Building the Kantorovich potential of four electrons on 11 sites of a square lattice

A finite lattice model has four electrons, at most one per site. The sites are A (0,0), B (1,0), C (2,0), D (1,1), E (2,1), F (1,2), G (2,2), H (3,2), J (1,3), K (2,3), L (3,3):

  A B C
    D E
    F G H
    J K L

The gate-screened pair energy 200(1/r − 1/√(r² + 4)) is rounded to w = 111, 60, 29, 23, 13, 11, 10, 7, 5 at squared distances r² = 1, 2, 4, 5, 8, 9, 10, 13, 18. The mean occupations are ρ = A 0.5, B 0.95, C 0.5, D 0.5, E 0.3, F 0.25, G 0.2, H 0.2, J 0.2, K 0.2, L 0.2. A plan is a mixture of configurations (lists of occupied sites) with these means, and V is the least mean repulsion of any plan. No quantum state with these occupations has less.

The pair energies are
    B   C   D   E   F   G   H   J   K   L
A 111  29  60  23  23  13   7  10   7   5
B     111 111  60  29  23  13  11  10   7
C          60 111  23  29  23  10  11  10
D             111 111  60  23  29  23  13
E                  60 111  60  23  29  23
F                     111  29 111  60  23
G                         111  60 111  60
H                              23  60 111
J                                 111  29
K                                     111

Given any potential u on the sites, call a configuration's repulsion minus its sum of u its net energy. If c is the lowest of the 330 net energies, averaging gives V ≥ c + Σ u_i ρ_i. Start from u = 0. The lowest configuration is ACJL, so V ≥ c = 29 + 10 + 5 + 10 + 10 + 29 = 93.

If every lowest configuration has at most k electrons in a set S, but ρ(S) > k, raising u on S by δ gains δ(ρ(S) − k), until a fuller configuration ties. Each step scans many sets for an S with a large gain. It lists the configurations that are lowest, then one that ties with them soonest and its present net energy.
1. S = BD has ρ = 1.45 but gets none from ACJL. ADJL has 1 there, at 146, so δ = 53. Now u = (0, 53, 0, 53, 0, 0, 0, 0, 0, 0, 0), c = 93, V ≥ 169.85.
2. S = ABDEFG has ρ = 2.7 but gets at most 2 from ACJL, ADJL. ABFL has 3 there, at 198 − 53 = 145, so δ = 52. Now u = (52, 105, 0, 105, 52, 52, 52, 0, 0, 0, 0), c = −11, V ≥ 206.25.
3. S = BCK has ρ = 1.65 but gets at most 1 from ABFL, ADJL. BDHK has 2 there, at 240 − 105 − 105 = 30, so δ = 41. Now u = (52, 146, 41, 105, 52, 52, 52, 0, 0, 41, 0), c = −52, V ≥ 232.9.
4. S = ABCDEFGJ has ρ = 3.4 but gets at most 3 from ABFL, BDHK. ABGJ has 4 there, at 228 − 52 − 146 − 52 = −22, so δ = 30. Now u = (82, 176, 71, 135, 82, 82, 82, 0, 30, 41, 0), c = −142, V ≥ 244.9.
5. S = ABCDEGHL has ρ = 3.35 but gets 3 from ABFL, ABGJ. ABGL has 4 there, at 219 − 82 − 176 − 82 = −121, so δ = 21. Now u = (103, 197, 92, 156, 103, 82, 103, 21, 30, 41, 21), c = −205, V ≥ 252.25.
6. S = BC has ρ = 1.45 but gets 1 from ABFL, ABGJ, ABGL. BCFL has 2 there, at 203 − 197 − 92 − 82 − 21 = −189, so δ = 16. Now u = (103, 213, 108, 156, 103, 82, 103, 21, 30, 41, 21), c = −221, V ≥ 259.45.
7. S = BCDE has ρ = 2.25 but gets at most 2 from ABFL, ABGJ, ABGL, BCFL. BCDK has 3 there, at 326 − 213 − 108 − 156 − 41 = −192, so δ = 29. Now u = (103, 242, 137, 185, 132, 82, 103, 21, 30, 41, 21), c = −279, V ≥ 266.7.
8. S = ABCDEFH has ρ = 3.2 but gets 3 from BCDK, BCFL. BCFH has 4 there, at 228 − 242 − 137 − 82 − 21 = −254, so δ = 25. Now u = (128, 267, 162, 210, 157, 107, 103, 46, 30, 41, 21), c = −354, V ≥ 271.7.
9. S = ABGHJL has ρ = 2.25 but gets at most 2 from BCDK, BCFH, BCFL. ABCG has 3 there, at 316 − 128 − 267 − 162 − 103 = −344, so δ = 10. Now u = (138, 277, 162, 210, 157, 107, 113, 56, 40, 41, 31), c = −374, V ≥ 274.2.
10. S = BCDE has ρ = 2.25 but gets 2 from ABCG, ABEJ, ABEL, BCFH, BCFL. BCDG has 3 there, at 394 − 277 − 162 − 210 − 113 = −368, so δ = 6. Now u = (138, 283, 168, 216, 163, 107, 113, 56, 40, 41, 31), c = −386, V ≥ 275.7.
11. S = ADFK has ρ = 1.45 but gets 1 from ABCG, ABEJ, ABEL, BCDG, BCDL, BCFH, BCFL. ABEF has 2 there, at 306 − 138 − 283 − 163 − 107 = −385, so δ = 1. Now u = (139, 283, 168, 217, 163, 108, 113, 56, 40, 42, 31), c = −387, V ≥ 276.15.
12. S = ABCDFJK has ρ = 3.1 but gets at most 3 from ABCG, ABEF, ABEJ, ABEK, ABEL, BCDG, BCDL, BCFH, BCFL. BCDK has 4 there, at 326 − 283 − 168 − 217 − 42 = −384, so δ = 3. Now u = (142, 286, 171, 220, 163, 111, 113, 56, 43, 45, 31), c = −396, V ≥ 276.45.
13. S = ADFGHJKL has ρ = 2.25 but gets 2 from ABCG, ABEF, ABEJ, ABEK, BCDG, BCDK, BCDL, BCFH, BCFL. ACDG has 3 there, at 251 − 142 − 171 − 220 − 113 = −395, so δ = 1. Now u = (143, 286, 171, 221, 163, 112, 114, 57, 44, 46, 32), c = −398, V ≥ 276.7.

The lowest configurations can now be mixed into ρ, and such a plan attains the bound:
probability | configuration | repulsion | sum of u
0.2 | ABEF | 111 + 23 + 23 + 60 + 29 + 60 = 306 | 704
0.2 | BDHJ | 111 + 13 + 11 + 23 + 29 + 23 = 210 | 608
0.15 | ABCG | 111 + 29 + 13 + 111 + 23 + 29 = 316 | 714
0.15 | BCDL | 111 + 111 + 7 + 60 + 10 + 13 = 312 | 710
0.1 | ABEK | 111 + 23 + 7 + 60 + 10 + 29 = 240 | 638
0.1 | BCDK | 111 + 111 + 10 + 60 + 11 + 23 = 326 | 724
0.05 | ACDG | 29 + 60 + 13 + 60 + 29 + 60 = 251 | 649
0.05 | BCFL | 111 + 29 + 7 + 23 + 10 + 23 = 203 | 601
Hence V = 0.2·306 + 0.2·210 + 0.15·316 + 0.15·312 + 0.1·240 + 0.1·326 + 0.05·251 + 0.05·203 = 276.7, which is 105.99 below the mean field, Σ_{i<j} w_ij ρ_i ρ_j ≈ 382.69. Relative to that 105.99, the gap was 173% initially, 41% after step 3, 9.4% after step 7, 0.94% after step 10 and 0.24% after step 12.